BC₃²²⁺ as a regular tetrahedron: a lower bound from the local energy, built term by term

An electron moves around these fixed nuclei, with positions (x, y, z) in bohr:
  1: charge 5 at (0.156, 0, 0.111)
  2: charge 6 at (0.016, 0.14, −0.087)
  3: charge 6 at (0.016, −0.14, −0.087)
  4: charge 6 at (−0.124, 0, 0.111)
E is the ground-state energy. In atomic units, without the constant repulsion between the nuclei, H = −∇²/2 + V, where V is the sum over the nuclei of −(charge)/(distance from the nucleus). Write Δ for ∇².
A variational calculation with many Gaussians gives E ≈ −90.06 (computed). The task is to prove a lower bound without a basis set.

Terms that are alike share a coefficient, and are written as sums:
  Σ is over all the nuclei
  Σ_A is over nucleus 1
  Σ_B is over nuclei 2, 3 and 4
  Σ_K is over the pairs (1, 2), (1, 3) and (1, 4), 0.28 apart
  Σ_L is over the pairs (2, 3), (2, 4) and (3, 4), 0.28 apart
Inside a sum, a is the electron's distance from the first nucleus and b from the second. So |∇a| = 1 and Δa = 2/a, and c = ∇a·∇b is the cosine of the angle between the directions to the two nuclei. Also r² = x² + y² + z².

The local energy of φ = exp(−S) is
  W = Hφ/φ = V + ΔS/2 − |∇S|²/2.
For any state ψ, integration by parts gives ⟨ψ|H − W|ψ⟩ = ∫|∇ψ − ψ∇φ/φ|²/2 ≥ 0, so E ≥ inf W (Barta's inequality). Here S must be finite inside the region. It may have cusps, but no kink across a surface, which would add a delta function to W. W is concave in the coefficients of S, so optimizing them is a convex problem with one constraint for each configuration, and only a few constraints are active. Adding a multiple of f to S changes W at the rate Δf/2 − ∇S·∇f. It can raise the best bound by at most its coefficient times the sum of these rates, weighted by the active constraints' Lagrange multipliers. Limits are for ε → 0⁺. Where W diverges, the constraint is that its leading coefficient is not negative, and the rates are those of that coefficient. The rates use the printed coefficients. Multipliers and optimized values are only computed. The multipliers add up to 1, apart from those where W diverges, and negligible ones are left out. “Proved” means that W ≥ the bound was verified for all configurations by interval arithmetic on boxes, with 1/r as a coordinate far away, and with each pole bounded through its coefficient. Proved bounds are rounded down, and the gaps and their percentages come from the bounds and E as printed.

Start with S = α Σ_A(a) + β Σ_B(a), a product of orbitals on all the nuclei. W's poles at the nuclei must not be negative, so α ≥ 5 and β ≥ 6. But far away all the ∇a are parallel, so |∇S|² tends to at least 529, and the best bound is only −529/2. S needs each cusp only near its own nucleus.

Each new term comes from a scan of simple ones, with additive constants sized from the variational calculation. Every candidate in turn is added, with all the coefficients roughly optimized, and one is picked by how close its bound comes to the computed E, with a penalty for a long formula. The other candidates shown are sampled afterwards, favouring those that gain, but leaving out any that beat it or nearly tie. Pairs of the candidates shown are tried too, though some may be skipped. A pair is kept only if it looks clearly better than those tried that include the term picked and have no tiny coefficient. The search also tries dropping a term that it added earlier, or changing any additive constant in it. These tries are reported only when they are adopted.

Round 1. About 140 candidates are tried for a term γf, including these:
  f = Σ_L(ln(a² + b²)), Δf = Σ_L(12/(a² + b²) − 4a²/(a² + b²)² − 4b²/(a² + b²)² − 8abc/(a² + b²)²).
  f = Σ_K(b/(0.2 + a)), Δf = Σ_K(2/(b(0.2 + a)) − 2b/(a(0.2 + a)²) − 2c/(0.2 + a)² + 2b/(0.2 + a)³).
  f = ln(Σ(exp(−12a))), for which, with m for the sum, ∇m = Σ((−12 exp(−12a))∇a), Δm = Σ((144 − 24/a) exp(−12a)) and Δf = Δm/m − |∇m|²/m².
  f = ln(0.7 Σ_A(exp(−6a)) + Σ_B(exp(−6a))).
With all the coefficients optimized again:
  f | best γ | bound
  Σ_L(ln(a² + b²)) | no gain (meaning under about 1% of what is left to gain)
  Σ_K(b/(0.2 + a)) | −0.90 | −173.2
  ln(Σ(exp(−12a))) | −0.39 | −95.9
  ln(0.7 Σ_A(exp(−6a)) + Σ_B(exp(−6a))) | −1.4 | −92.3
Keep ln(0.7 Σ_A(exp(−6a)) + Σ_B(exp(−6a))), so that S = α Σ_A(a) + β Σ_B(a) + γ ln(0.7 Σ_A(exp(−6a)) + Σ_B(exp(−6a))).
With γ = −1.38, β = 0.83 and α = 0.7, E ≥ −92.4 is proved, which leaves a gap of 2.3 to the computed E.
At the optimum, the active constraints are:
  (1) (0.144, 0, −0.059), 0.17 from nucleus 1: multiplier 0.43
  (2) (0.01, 0.19, −0.13), 0.066 from nucleus 2: multiplier 0.3
  (3) (−0.11, 0, −0.08), 0.19 from nuclei 2, 3 and 4: multiplier 0.14
  (4) (0.03, 0, 0.02), 0.16 from nucleus 1: multiplier 0.13

Round 2. About 120 candidates are tried for a term δf, including these:
  f = √(0.1 + r²), Δf = 3/√(0.1 + r²) − r²/((0.1 + r²)√(0.1 + r²)).
  f = √(0.01 + r²), Δf = 3/√(0.01 + r²) − r²/((0.01 + r²)√(0.01 + r²)).
  f = Σ_K(a/(a + b)), Δf = Σ_K(2/(a(a + b)) − 2(2 + c)/(a + b)² − 2a/(b(a + b)²) + 4a(1 + c)/(a + b)³).
  f = ln(Σ(1/(0.3 + a))), for which, with m for the sum, ∇m = Σ((−1/(0.3 + a)²)∇a), Δm = Σ(2/(0.3 + a)³ − 2/(a(0.3 + a)²)) and Δf = Δm/m − |∇m|²/m².
With all the coefficients optimized again:
  f | rates at (1), (2), (3), (4) | weighted sum | best δ | bound
  √(0.1 + r²) | 1.1, −2.9, 1.5, 4.5 | 0.40 | 3.4 | −91.50
  √(0.01 + r²) | 0.62, −5.5, 1.6, 13 | 0.53 | no gain
  Σ_K(a/(a + b)) | 11, −4.1, −9.7, 15 | 4.1 | 0.029 | −92.24
  ln(Σ(1/(0.3 + a))) | 0.72, 4.7, 1.4, −7.8 | 0.90 | 0.72 | −91.80
Keep √(0.1 + r²), so that S = α Σ_A(a) + β Σ_B(a) + γ ln(0.7 Σ_A(exp(−6a)) + Σ_B(exp(−6a))) + δ√(0.1 + r²).
With δ = 3.4, γ = −1.53, β = −0.04 and α = 0.23, E ≥ −91.54 is proved, which leaves a gap of 1.5.
At the optimum, the active constraints are:
  (1) (0.01, 0, 0.01), 0.17 from nuclei 2, 3 and 4: multiplier 0.48
  (2) (−0.175, 0, 0.148), 0.063 from nucleus 4: multiplier 0.28
  (3) (0.28, 0, 0.2), 0.15 from nucleus 1: multiplier 0.24

Round 3. About 110 candidates are tried for a term ηf, including these:
  f = Σ_L(ln(0.1 + (a − b)²)), Δf = Σ_L(4(a − b)/(a(0.1 + (a − b)²)) − 4(a − b)/(b(0.1 + (a − b)²)) + 4(1 − c)/(0.1 + (a − b)²) + 8(a − b)²(c − 1)/(0.1 + (a − b)²)²).
  f = Σ_L(ln(0.03 + (a − b)²)), Δf = Σ_L(4(a − b)/(a(0.03 + (a − b)²)) − 4(a − b)/(b(0.03 + (a − b)²)) + 4(1 − c)/(0.03 + (a − b)²) + 8(a − b)²(c − 1)/(0.03 + (a − b)²)²).
  f = ln(0.03 + r²), Δf = 6/(0.03 + r²) − 4r²/(0.03 + r²)².
  f = Σ_K(1/(0.1 + ab)), Δf = Σ_K(−2a/(b(0.1 + ab)²) − 2b/(a(0.1 + ab)²) − 2c/(0.1 + ab)² + 2a²/(0.1 + ab)³ + 2b²/(0.1 + ab)³ + 4abc/(0.1 + ab)³).
  f = Σ_L((a − b)²), Δf = Σ_L(12 − 4a/b − 4b/a − 4c).
  f = Σ_B(a²/(0.5 + a)), Δf = Σ_B(6/(0.5 + a) − 6a/(0.5 + a)² + 2a²/(0.5 + a)³).
  f = ln(0.2 Σ_A(exp(−3a)) + Σ_B(exp(−3a))).
With all the coefficients optimized again:
  f | rates at (1), (2), (3) | weighted sum | best η | bound
  Σ_L(ln(0.1 + (a − b)²)) | 82, −65, 14 | 25 | 0.026 | −91.12
  Σ_L(ln(0.03 + (a − b)²)) | 270, −100, 46 | 110 | 0.0090 | −90.96
  ln(0.03 + r²) | 98, −39, −44 | 26 | 0.026 | −91.02
  Σ_K(1/(0.1 + ab)) | −250, 180, 480 | 46 | 0.0034 | −91.38
  Σ_L((a − b)²) | 8.18, −11.3, 1.37 | 1.1 | 0.11 | −91.45
  Σ_B(a²/(0.5 + a)) | 10, −5.1, −16 | −0.47 | −0.74 | −91.34
  ln(0.2 Σ_A(exp(−3a)) + Σ_B(exp(−3a))) | −13.1, 2.61, 23.8 | 0.15 | 0.28 | −91.48
Keep Σ_L(ln(0.03 + (a − b)²)), so that S = α Σ_A(a) + β Σ_B(a) + γ ln(0.7 Σ_A(exp(−6a)) + Σ_B(exp(−6a))) + δ√(0.1 + r²) + η Σ_L(ln(0.03 + (a − b)²)).
With η = 0.009, δ = 3.8, γ = −1.6, β = −0.26 and α = 0.13, E ≥ −91 is proved, which leaves a gap of 0.94.
At the optimum, the active constraints are:
  (1) (−0.013, 0.072, 0.074), 0.14 from nucleus 4: multiplier 0.54
  (2) (0.03, 0.19, 0.25), 0.27 from nucleus 1: multiplier 0.26
  (3) (−0.17, 0, 0.13), 0.050 from nucleus 4: multiplier 0.2

Round 4. About 100 candidates are tried for a term ζf, including these:
  f = Σ_K((a − b)²), Δf = Σ_K(12 − 4a/b − 4b/a − 4c).
  f = Σ_K(b/(0.2 + a)).
  f = ln(0.1 Σ_A(exp(−6a)) + Σ_B(exp(−6a))).
  f = Σ_K(ln(a² + b²)), Δf = Σ_K(12/(a² + b²) − 4a²/(a² + b²)² − 4b²/(a² + b²)² − 8abc/(a² + b²)²).
With all the coefficients optimized again:
  f | rates at (1), (2), (3) | weighted sum | best ζ | bound
  Σ_K((a − b)²) | 5.8, 0.53, −7.3 | 1.8 | 0.20 | −90.70
  Σ_K(b/(0.2 + a)) | 20, −16, 9.4 | 8.5 | 0.029 | −90.72
  ln(0.1 Σ_A(exp(−6a)) + Σ_B(exp(−6a))) | −11.3, 38.9, −28.4 | −1.7 | −0.17 | −90.78
  Σ_K(ln(a² + b²)) | 140, −120, −120 | 20 | 0.0039 | −90.92
Keep Σ_K((a − b)²), so that S = α Σ_A(a) + β Σ_B(a) + γ ln(0.7 Σ_A(exp(−6a)) + Σ_B(exp(−6a))) + δ√(0.1 + r²) + η Σ_L(ln(0.03 + (a − b)²)) + ζ Σ_K((a − b)²).
With ζ = 0.2, η = 0.009, δ = 4, γ = −1.655, β = −0.392 and α = −0.02, E ≥ −90.74 is proved, which leaves a gap of 0.68.
At the optimum, the active constraints are:
  (1) (0.07, 0.12, 0.22), 0.18 from nucleus 1: multiplier 0.409
  (2) (0.014, 0.084, 0.109), 0.16 from nuclei 1 and 4: multiplier 0.27
  (3) (−0.093, 0.037, 0.017), 0.11 from nucleus 4: multiplier 0.25
  (4) (−0.15, 0, 0.12), 0.028 from nucleus 4: multiplier 0.07
  (5) (0.25, 0, 0.21), 0.14 from nucleus 1: multiplier 0.001

Round 5. About 90 candidates are tried for a term κf, including these:
  f = Σ_K(ab/(0.05 + a + b)), Δf = Σ_K(2a/(b(0.05 + a + b)) + 2b/(a(0.05 + a + b)) + 2c/(0.05 + a + b) − 2a(2 + c)/(0.05 + a + b)² − 2b(2 + c)/(0.05 + a + b)² + 4ab(1 + c)/(0.05 + a + b)³).
  f = Σ_B(√(0.1 + a²)), Δf = Σ_B(3/√(0.1 + a²) − a²/((0.1 + a²)√(0.1 + a²))).
  f = Σ_K(ab/(0.5 + a + b)), Δf = Σ_K(2a/(b(0.5 + a + b)) + 2b/(a(0.5 + a + b)) + 2c/(0.5 + a + b) − 2a(2 + c)/(0.5 + a + b)² − 2b(2 + c)/(0.5 + a + b)² + 4ab(1 + c)/(0.5 + a + b)³).
  f = Σ_L((a − b)²/(a + b)²), Δf = Σ_L(4(a − b)/(a(a + b)²) − 4(a − b)/(b(a + b)²) + 4(1 − c)/(a + b)² − 4(a − b)²/(a(a + b)³) − 4(a − b)²/(b(a + b)³) + 12(1 + c)(a − b)²/(a + b)⁴).
  f = Σ_L(ln(0.01 + (a − b)²)), Δf = Σ_L(4(a − b)/(a(0.01 + (a − b)²)) − 4(a − b)/(b(0.01 + (a − b)²)) + 4(1 − c)/(0.01 + (a − b)²) + 8(a − b)²(c − 1)/(0.01 + (a − b)²)²).
The rates are left out, because not all their weighted sums are reliable.
With all the coefficients optimized again:
  f | best κ | bound
  Σ_K(ab/(0.05 + a + b)) | no gain
  Σ_B(√(0.1 + a²)) | −0.40 | −90.57
  Σ_K(ab/(0.5 + a + b)) | 0.19 | −90.68
  Σ_L((a − b)²/(a + b)²) | −0.0016 | −90.70
  Σ_L(ln(0.01 + (a − b)²)) | −0.00054 | −90.69
Keep Σ_B(√(0.1 + a²)), so that S = α Σ_A(a) + β Σ_B(a) + γ ln(0.7 Σ_A(exp(−6a)) + Σ_B(exp(−6a))) + δ√(0.1 + r²) + η Σ_L(ln(0.03 + (a − b)²)) + ζ Σ_K((a − b)²) + κ Σ_B(√(0.1 + a²)).
With κ = −0.4, ζ = 0.2, η = 0.008, δ = 5.5, γ = −1.671, β = −0.46 and α = −0.19, E ≥ −90.59 is proved, which leaves a gap of 0.53.
At the optimum, the active constraints are:
  (1) (0.03, 0.07, 0.12), 0.14 from nucleus 1: multiplier 0.49
  (2) (−0.125, 0.052, 0.012), 0.11 from nucleus 4: multiplier 0.2
  (3) (−0.34, 0.09, −0.02), 0.27 from nucleus 4: multiplier 0.14
  (4) (−0.157, 0, 0.116), 0.033 from nucleus 4: multiplier 0.1
  (5) (0.06, 0.19, 0.28), 0.27 from nucleus 1: multiplier 0.07

Round 6. About 70 candidates are tried for a term νf, including these:
  f = 1/(0.03 + r²), Δf = 8r²/(0.03 + r²)³ − 6/(0.03 + r²)².
  f = Σ_L(ln(0.01 + (a − b)²)).
  f = ln(30 Σ_A(exp(−12a)) + Σ_B(exp(−12a))).
  f = 1/(0.01 + r²), Δf = 8r²/(0.01 + r²)³ − 6/(0.01 + r²)².
  f = Σ_K((a − b)³), Δf = Σ_K(−6a²/b + 30a + 6b²/a − 30b − 12ac + 12bc).
  f = ln(0.01 + r²), Δf = 6/(0.01 + r²) − 4r²/(0.01 + r²)².
  f = Σ_K((a − b)²/(a + b)²), Δf = Σ_K(4(a − b)/(a(a + b)²) − 4(a − b)/(b(a + b)²) + 4(1 − c)/(a + b)² − 4(a − b)²/(a(a + b)³) − 4(a − b)²/(b(a + b)³) + 12(1 + c)(a − b)²/(a + b)⁴).
With all the coefficients optimized again:
  f | rates at (1), (2), (3), (4), (5) | weighted sum | best ν | bound
  1/(0.03 + r²) | 97, 6.9, 330, 660, 340 | 180 | 0.00029 | −90.54
  Σ_L(ln(0.01 + (a − b)²)) | 0.017, −54, −9.4, −250, −29 | −39 | −0.00082 | −90.55
  ln(30 Σ_A(exp(−12a)) + Σ_B(exp(−12a))) | −59, 25, 100, −70, 67 | −12 | −0.018 | −90.43
  1/(0.01 + r²) | 1400, 1300, 470, 1700, 490 | 1200 | 0.000031 | −90.54
  Σ_K((a − b)³) | −0.71, 0.063, −0.37, −6.1, 0.050 | −0.99 | −0.11 | −90.50
  ln(0.01 + r²) | 0.92, 7.4, −49, −50, −48 | −13 | −0.0038 | −90.53
  Σ_K((a − b)²/(a + b)²) | 41, −1.5, 5.6, −100, 8.1 | 11 | 0.0024 | −90.55
Keep ln(30 Σ_A(exp(−12a)) + Σ_B(exp(−12a))), so that S = α Σ_A(a) + β Σ_B(a) + γ ln(0.7 Σ_A(exp(−6a)) + Σ_B(exp(−6a))) + δ√(0.1 + r²) + η Σ_L(ln(0.03 + (a − b)²)) + ζ Σ_K((a − b)²) + κ Σ_B(√(0.1 + a²)) + ν ln(30 Σ_A(exp(−12a)) + Σ_B(exp(−12a))).
With ν = −0.018, κ = −0.43, ζ = 0.16, η = 0.007, δ = 5.6, γ = −1.621, β = −0.39 and α = −0.337, E ≥ −90.45 is proved, which leaves a gap of 0.39.
At the optimum, the active constraints are:
  (1) (−0.078, 0.066, 0.038), 0.11 from nucleus 4: multiplier 0.32
  (2) (0.004, 0.078, 0.11), 0.15 from nucleus 4: multiplier 0.28
  (3) (−0.2, 0.18, 0.16), 0.20 from nucleus 4: multiplier 0.17
  (4) (−0.166, 0, 0.141), 0.052 from nucleus 4: multiplier 0.11
  (5) (0, 0.19, 0.26), 0.27 from nucleus 4: multiplier 0.09
  (6) (0.18, 0, 0.13), 0.031 from nucleus 1: multiplier 0.03

Round 7. About 70 candidates are tried for a term τf, including these:
  f = Σ_A(1/(0.1 + a²)), Δf = Σ_A(8a²/(0.1 + a²)³ − 6/(0.1 + a²)²).
  f = Σ_A(1/(0.01 + a²)), Δf = Σ_A(8a²/(0.01 + a²)³ − 6/(0.01 + a²)²).
  f = Σ_L(1/(a² + b²)), Δf = Σ_L(−12/(a² + b²)² + 8a²/(a² + b²)³ + 8b²/(a² + b²)³ + 16abc/(a² + b²)³).
  f = Σ_K((a − b)³).
With all the coefficients optimized again:
  f | rates at (1), (2), (3), (4), (5), (6) | weighted sum | best τ | bound
  Σ_A(1/(0.1 + a²)) | 5.2, −100, 100, 120, 110, −230 | 6.9 | no gain
  Σ_A(1/(0.01 + a²)) | 370, 250, 280, 500, 630, −17000 | −160 | no gain
  Σ_L(1/(a² + b²)) | −3000, 300, 820, 1400, 610, 950 | −500 | −0.00015 | −90.40
  Σ_K((a − b)³) | 0.72, −0.19, 0.092, −3.0, 0.11, 18 | 0.41 | 0.25 | −90.37
Keep Σ_K((a − b)³), so that S = α Σ_A(a) + β Σ_B(a) + γ ln(0.7 Σ_A(exp(−6a)) + Σ_B(exp(−6a))) + δ√(0.1 + r²) + η Σ_L(ln(0.03 + (a − b)²)) + ζ Σ_K((a − b)²) + κ Σ_B(√(0.1 + a²)) + ν ln(30 Σ_A(exp(−12a)) + Σ_B(exp(−12a))) + τ Σ_K((a − b)³).
With τ = 0.25, ν = −0.045, κ = −0.4, ζ = 0.24, η = 0.0063, δ = 5.5, γ = −1.6, β = −0.362 and α = −0.619, E ≥ −90.39 is proved, which leaves a gap of 0.33.

In all, S = −0.619 Σ_A(a) − 0.362 Σ_B(a) − 1.6 ln(0.7 Σ_A(exp(−6a)) + Σ_B(exp(−6a))) + 5.5√(0.1 + r²) + 0.0063 Σ_L(ln(0.03 + (a − b)²)) + 0.24 Σ_K((a − b)²) − 0.4 Σ_B(√(0.1 + a²)) − 0.045 ln(30 Σ_A(exp(−12a)) + Σ_B(exp(−12a))) + 0.25 Σ_K((a − b)³)
gives E ≥ −90.39. The gap is 0.37% of the binding energy, −E.